Weighted Anderson clusters for a spin-(2, ½) Heisenberg strip with two sites, one triangle and one square per cell

Each cell n ∈ ℤ has spins aₙ and bₙ of lengths 2 and ½ (ħ = 1), and

H = Σₙ [aₙ·bₙ + aₙ·bₙ₊₁ + bₙ·aₙ₊₁ + aₙ·aₙ₊₂].

Bound the ground-state energy per cell, e, by sharing each coupling among its copies in a finite cluster, equally and then optimally.

Gaps come from the printed, rounded bounds.

If the translates of K add up to H, then e is at least K's lowest level. All bounds are verified and rounded outwards. On the consecutive sites a₁, b₁, a₂, b₂, a₃ (written a₁…a₃), equal shares give

K = (1/2) (a₁·b₁ + a₂·b₂ + b₁·a₂ + b₂·a₃) + a₁·b₂ + a₁·a₃.

The lowest sectors of K begin at −6.362 for total spin 0 (4 multiplets), −8.1145 for 1 (12), −7.646 for 2 (17) and −6.548 for 3 (16). So e ≥ −8.115.

The lowest multiplet has ⟨a₁·b₁⟩ = −0.92 and ⟨a₂·b₂⟩ = −1.27; ⟨b₁·a₂⟩ = −1.38 and ⟨b₂·a₃⟩ = 0.91. To first order, moving part of a positive coupling to a copy with a higher mean raises the level. Optimizing and rounding gives

K = 0.5 a₁·b₁ + 0.5 a₂·b₂ + a₁·b₂ + b₂·a₃ + a₁·a₃.

The lowest sectors of K begin at −5.296 for total spin 0, −7.053 for 1, −7.2442 for 2 and −6.538 for 3. So e ≥ −7.245. This cluster's −7.203 in the table below uses the shares before rounding.

Matrix-product states of bond dimension χ give e ≤ −5.392 (χ = 2), −5.786 (χ = 4), −5.939 (χ = 8), −5.988 (χ = 16), −6.019 (χ = 32) and −6.028 (χ = 48). For 6 of the 8 clusters tried, picked by their results, the table has the lower bound with equal shares, that level's total spin, and the bound with optimized shares. A gap is the distance to −6.028 as a fraction of |e| ≈ 6.028.

cluster | spins | states | equal shares | total spin | gap | optimized | gap | time
a₁…a₃ | 5 | 500 | −8.115 | 1 | 35% | −7.203 | 19% | 0.03 s
a₁…b₃ | 6 | 1000 | −8.081 | ½ | 34% | −7.114 | 18% | 0.04 s
a₁…a₄ | 7 | 5000 | −7.363 | ½ | 22% | −7.106 | 18% | 0.1 s
a₁…b₄ | 8 | 10000 | −7.596 | 0 | 26% | −7.085 | 18% | 0.3 s
b₁…a₅ | 8 | 10000 | −7.530 | 1 | 25% | −7.106 | 18% | 0.2 s
b₁…b₅ | 9 | 20000 | −7.696 | ½ | 28% | −7.085 | 18% | 0.6 s

So −7.085 ≤ e ≤ −6.028. The lower bound comes from the row a₁…b₄, by a separate certificate that is not printed. Optimized, a₁…a₃ already beats the −7.363 of seven spins with equal shares. On a₁…b₃ optimizing gains 0.967. With the rest kept equal, reweighting aₙ·bₙ alone recovers 40% of the unrounded gain; aₙ·bₙ₊₁ alone, 34%; bₙ·aₙ₊₁ alone, 34% (separate gains need not add up).

On a₁…b₄, the rounded shares below, listed from left to right, prove e ≥ −7.097. This cluster's −7.085 in the table above uses the shares before rounding. At the optimum, some state of the lowest level gives all copies of a term one mean. The means are uncertified.

term | copies' means at equal shares | new shares | common mean at the optimum | trial state
aₙ·bₙ | −1.08, −1.26, −1.26, −1.08 | 0.19, 0.31, 0.31, 0.19 | −1.320 | −1.280
aₙ·bₙ₊₁ | −1.01, 0.72, −1.19 | 0.6, 0.5, −0.1 | −0.108 | −0.169
bₙ·aₙ₊₁ | −1.19, 0.72, −1.01 | −0.1, 0.5, 0.6 | −0.108 | −0.170
aₙ·aₙ₊₂ | −5.44, −5.44 | 0.5, 0.5 | −5.548 | −4.409

With coupling J on aₙ·aₙ₊₂, the cluster a₁…a₃ has these rounded best shares. The upper bounds use χ ≤ 16.

J | equal-share bound | shares of aₙ·bₙ | bₙ·aₙ₊₁ | e ≥ | e ≤
0.25 | −3.956 | 0, 1 | 0, 1 | −3.25 | −3.050
0.5 | −5.310 | 1/6, 5/6 | 0, 1 | −4.489 | −3.865
1.5 | −10.989 | 0.75, 0.25 | 0, 1 | −10.052 | −8.228
2 | −13.902 | 0.9, 0.1 | 0.1, 0.9 | −12.862 | −10.511